Raising a lower bound with cutting planes, one fixed square at a time: 8 electrons in 6 orbitals of carbodiimide with its C–N3 bond stretched to 2.00 Å

Carbodiimide (CH₂N₂, SMILES N=C=N, with its heavy atoms numbered from the left), with its C–N3 bond stretched from 1.20 to 2.00 Å. Bond lengths in Å: N1–C 1.20. We keep 8 electrons in 6 atom-centred combinations of RHF/cc-pVDZ orbitals, and freeze the other 14. They are 1 = sp(C→N3), 2 = p(N3→C), 3 = sp(N3), 4 = sp(N1), 5 = p(C), 6 = p(N3).

Let a_p and b_p remove an up and a down electron from orbital p, and E_pq = a_p†a_q + b_p†b_q. Then H = Σ h_pq E_pq + ½ Σ (pq|rs) (E_pq E_rs − δ_qr E_ps) is defined by these rounded integrals, with h_pq = h_qp and (pq|rs) = (qp|rs) = (rs|pq). Any others are set to zero. That can drop small repulsion integrals, apart from their mean field, which we add to h. With that and the rounding, this H is only a model of the active space. Energies are in millihartree.
h11 = −3081, h22 = −3344, h33 = −3632, h44 = −2377, h55 = −2627, h66 = −3160, h12 = −80, h13 = −96, h14 = 46, h15 = 27, h23 = −207, h24 = 10, h25 = 27, h26 = −3, h34 = 1, h35 = 20, h36 = 3, h45 = 129, h46 = −2, h56 = −13
(11|11) = 695, (11|22) = 335, (11|33) = 319, (11|44) = 295, (11|55) = 569, (11|66) = 298, (22|22) = 756, (22|33) = 669, (22|44) = 166, (22|55) = 261, (22|66) = 631, (33|33) = 761, (33|44) = 167, (33|55) = 257, (33|66) = 627, (44|44) = 746, (44|55) = 368, (44|66) = 159, (55|55) = 622, (55|66) = 243, (66|66) = 658
(12|12) = 6, (13|13) = 3, (14|14) = 3, (15|15) = 87, (23|23) = 108, (26|26) = 37, (36|36) = 103, (45|45) = 8, (56|56) = 2
(11|12) = 2, (11|13) = −8, (11|14) = −7, (11|15) = −16, (11|16) = 2, (11|23) = 54, (11|24) = −2, (11|25) = −2, (11|35) = 4, (11|45) = 15, (11|46) = 2, (11|56) = −4, (22|12) = −23, (22|13) = 6, (22|14) = −3, (22|15) = −15, (22|16) = 2, (22|23) = 35, (22|34) = 2, (22|35) = −3, (22|45) = 7, (22|46) = −3, (22|56) = −4, (33|12) = −20, (33|13) = 7, (33|14) = −3, (33|15) = −13, (33|16) = 2, (33|23) = 3, (33|34) = 2, (33|35) = −4, (33|36) = −2, (33|45) = 6, (33|46) = −3, (33|56) = −4, (44|13) = −7, (44|14) = 6, (44|16) = −2, (44|23) = 15, (44|25) = 2, (44|35) = 3, (44|36) = −2, (44|45) = 12, (44|46) = −5, (44|56) = −8, (55|12) = −2, (55|13) = −11, (55|14) = −3, (55|15) = 19, (55|16) = −2, (55|23) = 35, (55|24) = −4, (55|25) = 2, (55|35) = 5, (55|45) = 2, (55|56) = −12, (66|12) = −19, (66|13) = 4, (66|14) = −3, (66|15) = −12, (66|16) = 2, (66|23) = 15, (66|35) = −3, (66|45) = 6, (66|46) = −4, (66|56) = −5
(12|23) = 7, (12|56) = 2, (13|23) = −4, (14|15) = 10, (14|36) = 2, (15|16) = 3, (15|23) = −4, (15|25) = 2, (15|26) = 6, (15|35) = −3, (15|36) = 10, (15|45) = −9, (15|56) = −4, (23|25) = −2, (23|45) = 2, (23|56) = 2, (25|36) = 3, (26|36) = 11, (36|56) = −2

E₀ is the lowest energy of this finite-basis H for 8 electrons with total spin 0. ⟨H⟩ is linear in the moments γ_pq = ⟨E_pq⟩ and Γ(pq|rs) = ⟨E_pq E_rs⟩ − δ_qr γ_ps, the spin-free one- and two-electron reduced density matrices (RDMs). As H is real, we can take the state to be real, with γ_pq = γ_qp and Γ(pq|rs) = Γ(rs|pq) = Γ(qp|sr). Minimizing ⟨H⟩ over all values of the moments that meet a chosen set of necessary conditions is a semidefinite program, and gives a lower bound (the variational 2-RDM method, or bootstrap).

Our operators are the excitations E_pq, the triplet excitations M_pq = √6 b_p†a_q, the singlet pairs S_pq = b_q a_p + b_p a_q, the triplet pairs T_pq = √6 a_q a_p, the hole pairs S† and T†, and c_p = √2 a_p and c†. The square roots only clear fractions. Averaging a state over all directions of its spin leaves γ and Γ unchanged, so we always do so, for trial states too. Then γ and Γ determine the averages of our operators' products, through ⟨a_p†a_q⟩ = γ_pq/2, ⟨a_p†b_r†b_s a_q⟩ = [2Γ(pq|rs) + Γ(ps|rq)]/6 and ⟨a_p†a_r†a_s a_q⟩ = [Γ(pq|rs) − Γ(ps|rq)]/6, and the same with a and b exchanged.

The N-representability conditions that we impose are:
- Sum rules, two for the number of electrons and one for the total spin: Σ γ_pp = 8, Σ_r Γ(pq|rr) = 7γ_pq and Σ_r Γ(pr|rq) = −2γ_pq.
- The square O†O has ⟨O†O⟩ ≥ 0 for every real combination O of the operators in a chosen basis, so that their moment matrix ⟨A†B⟩ is positive semidefinite. It has a block for each type of operator, and the constant 1 counts as type E. Complete blocks give the P (S, T), Q (S†, T†) and G (E, M) conditions.

For a cubic operator O, the three-body terms cancel in the anticommutator {O†, O} = O†O + OO†, which we take as its square. So ⟨{O†, O}⟩ ≥ 0 is one more condition on the same moments (Erdahl). Cubic operators in the basis get blocks of their own, with entries ⟨{A†, B}⟩. The blocks Ec and Ma hold the products E_pq c_r (spin 1/2) and M_pq a_r (spin 3/2), and if complete they give the T2 condition. Sc and Ta hold S_pq c_r (spin 1/2) and T_pq a_r (spin 3/2), and give T1. Not all are independent, as S_pq c_r + S_qr c_p + S_rp c_q = 0.

This H is small enough to diagonalize, so we do that first. To make a trial state, we take the main kets of the exact lowest state, and optimize and round their amplitudes. This trial state, which we don't normalize, gives an upper bound. In its kets, pq creates the singlet pair a_p†b_q† + a_q†b_p†, and pp creates a_p†b_p†.
ψ = 500|11 33 44 66⟩ − 277|11 33 45 66⟩ + 196|12 33 44 66⟩ − 131|12 33 45 66⟩ + 100|12 33 44 56⟩ + 88|11 33 44 56⟩ + 79|11 33 55 66⟩ − 61|11 22 33 44⟩ − 57|11 22 44 66⟩ + 54|12 33 46 55⟩ − 51|33 44 55 66⟩ + 44|11 33 46 55⟩ + 43|22 33 44 66⟩ + 41|12 33 55 66⟩ + 36|22 33 44 56⟩ + 32|11 22 33 45⟩ + 31|11 22 45 66⟩ − 31|22 33 45 66⟩ + 29|11 24 33 66⟩ + 23|22 33 46 55⟩ − 21|11 35 44 66⟩ + 19|15 26 33 44⟩ + 18|11 24 33 56⟩ + 16|22 33 44 55⟩ − 15|12 35 44 66⟩ + 14|12 33 44 55⟩ − 13|13 22 44 66⟩ − 11|11 23 44 56⟩ + 11|22 33 55 66⟩ − 10|11 22 44 56⟩ − 10|11 26 33 44⟩ − 10|11 34 55 66⟩ − 9|11 22 33 55⟩ − 9|11 22 55 66⟩ + 9|16 22 33 44⟩ − 8|11 25 33 66⟩ − 8|12 34 55 66⟩ − 8|15 24 33 66⟩ + 7|11 23 45 66⟩ − 7|11 23 46 55⟩ + 7|11 26 33 45⟩ + 7|11 33 44 55⟩ − 7|13 44 55 66⟩ − 7|14 22 33 66⟩ + 7|14 26 33 55⟩ + 7|15 22 33 46⟩ + 6|15 33 44 66⟩ − 6|22 35 44 66⟩ − 5|11 22 46 55⟩ + 5|13 22 45 66⟩ + 5|22 44 55 66⟩ − 5|23 44 55 66⟩ − 4|11 23 55 66⟩ + 4|25 33 44 66⟩ + 3|11 24 33 55⟩ + 3|12 36 44 55⟩ + 3|16 22 33 45⟩ − 3|22 34 55 66⟩ + 2|11 22 35 44⟩ + 2|11 25 44 66⟩ + 2|11 26 33 55⟩ + 2|11 36 44 55⟩ + 2|13 22 46 55⟩ + 2|15 22 33 66⟩
Its energy is U ≈ −14766.800, and its correlation energy, counted from the determinant of its most occupied natural orbitals, is 47. The orbitals hold 1.67, 0.36, 1.98, 1.59, 0.52 and 1.87 electrons, each rounded separately. By the gap we mean U minus the lower bound, and by a gain or loss a rise or fall of the lower bound. We also use E₀ to judge our progress and decide when to stop.

We start with every linear and quadratic operator in the basis. The bound is then −14774.50.

Instead of enlarging the basis, we now add cutting planes: single conditions ⟨{O†, O}⟩ ≥ 0, in which O has up to 5 terms with fixed coefficients. The most violated cut on a few operators is the lowest eigenvector of their moment matrix at the minimizer. We also try 1 − θ times that matrix plus θ times the trial state's, which favours an O that nearly annihilates ψ. The eigenvectors are scaled and rounded to integers.

If the square averages to −v at the minimizer and to s in ψ, then moving the minimizer a fraction v/(v + s) of the way to ψ satisfies the cut. So its gain has the ceiling gap × v/(v + s). At each step we search the cubic operators for small sets that give a violated cut, and shortlist up to ten by cheap estimates that use ψ. We make their cuts for θ = 0, 0.5, 0.8 and 0.95, and discard any that the minimizer satisfies. We try the rest by solving again, and keep the best. Those that we show or work through are picked afterwards: the winner, and a random sample that favours cuts from the same set. Choices are made before rounding, and ties or very near ties are broken arbitrarily. Gains, losses and computed bounds follow from the rounded gaps, so a very small gain or loss shows as zero. Moments, matrix entries, weights and other diagnostics are each rounded from unrounded values, so they can disagree in the last digits, or show as zero when small. Numbers are computed in floating point unless they are called proved. Proved bounds are rounded outwards, and the windows between them come from the printed numbers, as do percentages. By the minimizer we mean the optimal moments, taken near their analytic centre if they aren't unique.

The dual solution is a certificate: it writes ⟨H⟩ as the bound plus nonnegative terms, such as weighted squares. A term's slack is its value in ψ, so the slacks add up to the gap and show where the bound, or ψ, falls short. In a tight certificate, an operator's square can therefore have a large weight only if the operator nearly annihilates ψ. A certificate's split into squares isn't unique, so squares that we quote in different places can come from different splits.

Step 1. The gap is 7.70. We try 19 cuts, and show 5.
Slack in each block or other part of the certificate, leaving out any that rounds to zero: E 3.7, M 0.8, S 0.6, S† 1.3, T† 1.3.
The minimizer has γ11 = 1.63 (1.67 in ψ) and Γ(12|21) = 0.30 (0.25 in ψ; coefficient 6 in ⟨H⟩, counting every term with this moment). For A = M11a2 and B = M62a6,
⟨{A†, A}⟩ = 3γ11 − 3Γ(11|11) − Γ(11|22) − 2Γ(12|21) = −0.0003
⟨{A†, B}⟩ = Γ(11|66) + 2Γ(16|61) = 0.069, ⟨{B†, B}⟩ = 3γ66 − Γ(22|66) − 2Γ(26|62) − 3Γ(66|66) = 0.45
In ψ, these entries are 0.0136; 0.04273, 0.358.
θ | O | ⟨{O†, O}⟩ | in ψ | ceiling | gain
0 | 6A − B | −0.39 | 0.33 | 4.2 | 0.11
0.95 | 7A − B | −0.53 | 0.43 | 4.3 | 0.11
0.5 | 7 M11a2 + 4 M61a4 + 4 M61a5 + 3 M62a5 − 2 M61a6 | −2.7 | 1.1 | 5.5 | 0.38
0.8 | 13 M55a6 + 9 M54a6 + 8 M45a6 − 5 M11a6 − 2 M21a6 | −5.0 | 6.4 | 3.4 | 0.16
0 | 5 S55c1 − 3 S22c1 + 3 S55c2 + 2 S45c1 − 2 S56c1 | −2.0 | 1.7 | 4.2 | 0.27
We keep the square of 7 M11a2 + 4 M61a4 + 4 M61a5 + 3 M62a5 − 2 M61a6. To see why M61a5 and M62a5 go together, note that (M61a5)†|12 33 44 66⟩ = −(M62a5)†|11 33 44 66⟩. These kets have amplitudes 196 and 500 in ψ, so they cancel in the adjoint of M61a5 + 0.39 M62a5. Its square averages to 0.11 in ψ, against 0.60 for M61a5 alone.

Step 2. The gap is 7.32. We try 18 cuts, and show 7.
Terms with most slack, taking at most one from each block: the square of E55 + 0.93 E11 + 0.76 E44 − 3.02 + … with weight 224 has 2.7; the square of S11† + 0.47 S12† + 0.27 S23† + 0.2 S33† + … with weight 66 has 0.6.
The minimizer has γ11 = 1.638 (1.671 in ψ) and Γ(12|21) = 0.29 (0.25 in ψ; coefficient 6 in ⟨H⟩). For A = M11a2, B = M21a2 and C = M42a6,
⟨{A†, A}⟩ = 3γ11 − 3Γ(11|11) − Γ(11|22) − 2Γ(12|21) = 0.00518
⟨{A†, B}⟩ = 3γ12 − 3Γ(11|12) − 3Γ(12|22) = −0.0223, ⟨{B†, B}⟩ = 3γ22 − Γ(11|22) − 2Γ(12|21) − 3Γ(22|22) = 0.0493
⟨{A†, C}⟩ = Γ(11|46) + 2Γ(14|61) = −0.0517, ⟨{B†, C}⟩ = Γ(12|46) + 2Γ(16|42) = −0.0065, ⟨{C†, C}⟩ = 3γ44 − 2Γ(22|44) + Γ(22|66) − Γ(24|42) − Γ(26|62) − 2Γ(44|66) − Γ(46|64) = 0.383
In ψ, these entries are 0.0136; −0.00366, 0.0274; −0.03274, 0.0003, 0.365.
θ | O | ⟨{O†, O}⟩ | in ψ | ceiling | gain
0 | 6A + 2B + C | −0.41 | 0.48 | 3.4 | 0.08
0.5 | 7A + 2B + C | −0.54 | 0.58 | 3.5 | 0.08
0.95 | 8A + 2B + C | −0.66 | 0.71 | 3.5 | 0.07
0 | 10 M61a2 + 9 M21a5 + 6 M51a2 − 5 M22a6 + 4 M21a4 | −4.3 | 10 | 2.20 | 0.06
0 | 11 S22c6 − 6 S12c6 + 3 S22c5 + 2 S11c6 + S33c6 | −5.6 | 5.2 | 3.8 | 0.27
0.95 | 22 S22c6 − 7 S12c6 + 5 S22c5 + 2 S33c6 | −5.8 | 13 | 2.26 | 0.03
0.95 | 17 S15c4 + 9 S25c4 − 6 S44c1 − 5 S16c4 − 2 S13c5 | −3.8 | 6.7 | 2.65 | 0.06
We keep the square of 11 S22c6 − 6 S12c6 + 3 S22c5 + 2 S11c6 + S33c6. Note that S12c6|12 33 44 66⟩ = S11c6|11 33 44 66⟩. These kets have amplitudes 196 and 500 in ψ, so they cancel in S12c6 − 0.39 S11c6. Its square averages to 0.31 in ψ, against 1.2 for S12c6 alone.

Step 3. The gap is 7.05. We try 14 cuts, and show 5.
The minimizer has γ55 = 0.547 (0.524 in ψ) and γ22 = 0.41 (0.36 in ψ). For A = S55c1, B = S22c1, C = S55c2, D = S45c1 and F = S56c1,
⟨{A†, A}⟩ = 8 − 4γ11 − 8γ55 + 4Γ(11|55) + 4Γ(55|55) = 0.7294
⟨{A†, B}⟩ = 4Γ(25|25) = 0.0185, ⟨{B†, B}⟩ = 8 − 4γ11 − 8γ22 + 4Γ(11|22) + 4Γ(22|22) = 0.146
⟨{A†, C}⟩ = −4γ12 + 4Γ(12|55) = −1.1732, ⟨{B†, C}⟩ = −4Γ(15|25) = 0.1685, ⟨{C†, C}⟩ = 8 − 4γ22 − 8γ55 + 4Γ(22|55) + 4Γ(55|55) = 3.629
⟨{A†, D}⟩ = −4γ45 + 2Γ(11|45) + 4Γ(45|55) = −0.1137, ⟨{B†, D}⟩ = 4Γ(24|25) = −0.047, ⟨{C†, D}⟩ = 2Γ(12|45) = −1.1388, ⟨{D†, D}⟩ = 4 − 2γ11 − 2γ44 − 2γ55 + Γ(11|44) + Γ(11|55) + 2Γ(44|55) + 2Γ(45|54) = 1.526
⟨{A†, F}⟩ = −4γ56 + 2Γ(11|56) + 4Γ(55|56) = 0.0236, ⟨{B†, F}⟩ = 4Γ(25|26) = 0.0174, ⟨{C†, F}⟩ = 2Γ(12|65) = 0.9503, ⟨{D†, F}⟩ = −2γ46 + Γ(11|46) + 2Γ(45|56) + 2Γ(46|55) = −0.350, ⟨{F†, F}⟩ = 4 − 2γ11 − 2γ55 − 2γ66 + Γ(11|55) + Γ(11|66) + 2Γ(55|66) + 2Γ(56|65) = 1.030
In ψ, these entries are 0.7243; −0.030, 0.179; −1.1813, 0.1137, 3.685; −0.1296, −0.021, −1.101, 1.523; 0.0192, −0.062, 0.8906, −0.338, 0.990.
θ | O | ⟨{O†, O}⟩ | in ψ | ceiling | gain
0 | 12A − 7B + 7C + 5D − 5F | −3.5 | 8.7 | 2.02 | 0.03
0.5 | 7A + 4C − 3B + 3D − 3F | −0.84 | 2.4 | 1.83 | 0.02
0.95 | 7A + 4C + 3D − 3F − 2B | −0.35 | 2.2 | 0.97 | 0.01
0 | 10 M61a2 + 5 M51a2 + 4 M11a2 + 3 M11a6 + M21a5 | −1.2 | 5.0 | 1.36 | 0.02
0 | 11 M61a2 + 7 M21a5 + 6 M51a2 + 5 M11a6 + 3 M21a4 | −5.3 | 7.3 | 3.0 | 0.10
We keep the square of 11 M61a2 + 7 M21a5 + 6 M51a2 + 5 M11a6 + 3 M21a4. Note that M21a5|11 33 45 66⟩ = M21a4|11 33 44 66⟩. These kets have amplitudes −277 and 500 in ψ, so they cancel in M21a5 + 0.55 M21a4. Its square averages to 0.25 in ψ, against 0.93 for M21a5 alone.

Step 4. The gap is 6.95. We try 16 cuts, and show 5.
The minimizer has Γ(11|22) = 0.43 (0.38 in ψ) and γ11 = 1.643 (1.671 in ψ). For A = M12a6, B = M12a5 and C = M22a6,
⟨{A†, A}⟩ = 3γ11 − 2Γ(11|22) − 2Γ(11|66) − Γ(12|21) − Γ(16|61) + Γ(22|66) − Γ(26|62) = 0.1175
⟨{A†, B}⟩ = −2Γ(11|56) − Γ(15|61) + Γ(22|56) − Γ(25|62) = −0.4967, ⟨{B†, B}⟩ = 3γ11 − 2Γ(11|22) − 2Γ(11|55) − Γ(12|21) − Γ(15|51) + Γ(22|55) − Γ(25|52) = 3.020
⟨{A†, C}⟩ = 3γ12 − 3Γ(12|22) − 2Γ(12|66) − Γ(16|62) = −0.0579, ⟨{B†, C}⟩ = −2Γ(12|65) − Γ(15|62) = −0.775, ⟨{C†, C}⟩ = 3γ22 − 3Γ(22|22) − Γ(22|66) − 2Γ(26|62) = 1.055
In ψ, these entries are 0.1528; −0.506, 3.149; −0.1003, −0.723, 0.937.
θ | O | ⟨{O†, O}⟩ | in ψ | ceiling | gain
0 | 9A + 2B + 2C | −0.35 | 1.1 | 1.68 | 0.01
0.5 | 23A + 6C + 5B | −1.1 | 5.8 | 1.11 | 0.01
0 | 9 M12a6 + 4 M11a2 + 2 M12a5 + 2 M22a6 | −0.65 | 1.3 | 2.32 | 0.02
0.8 | 18 M12a6 + 14 M11a2 + 5 M22a6 + 4 M12a5 + 2 M42a6 | −3.6 | 4.9 | 2.94 | 0.03
0 | 6 M61a5 + 5 M61a4 + 4 M62a5 − 2 M15a6 − 2 M61a6 | −1.1 | 1.2 | 3.3 | 0.07
We keep the square of 6 M61a5 + 5 M61a4 + 4 M62a5 − 2 M15a6 − 2 M61a6.

With 4 cuts, the bound is −14773.68 and the gap is 6.88. We stop here, because our limited search finds no candidate that gains much, though a wider one might. These are the cuts' weights in the final certificate, and what each is now worth:
step | gain when added | weight now | loss if removed now
1 | 0.38 | 0.20 | 0.16
2 | 0.27 | 0.10 | 0.35
3 | 0.10 | 0.030 | 0.08
4 | 0.07 | 0.13 | 0.07
Putting the cuts' terms into the basis instead (16 more operators), so that the solver can choose the coefficients, leaves a gap of 6.61.

Completing every cubic block would leave a gap of 0.354.

The sum-of-squares certificate for the conditions that we chose, rounded to rational numbers and verified in exact arithmetic, proves E₀ ≥ −14773.68.

With the trial state, we have proved −14773.68 ≤ E₀ ≤ −14766.79, a window of 6.89, or 15% of ψ's correlation energy. Our earlier diagonalization gave E₀ ≈ −14767.05, so the lower bound is off by 6.63 and the upper by 0.26.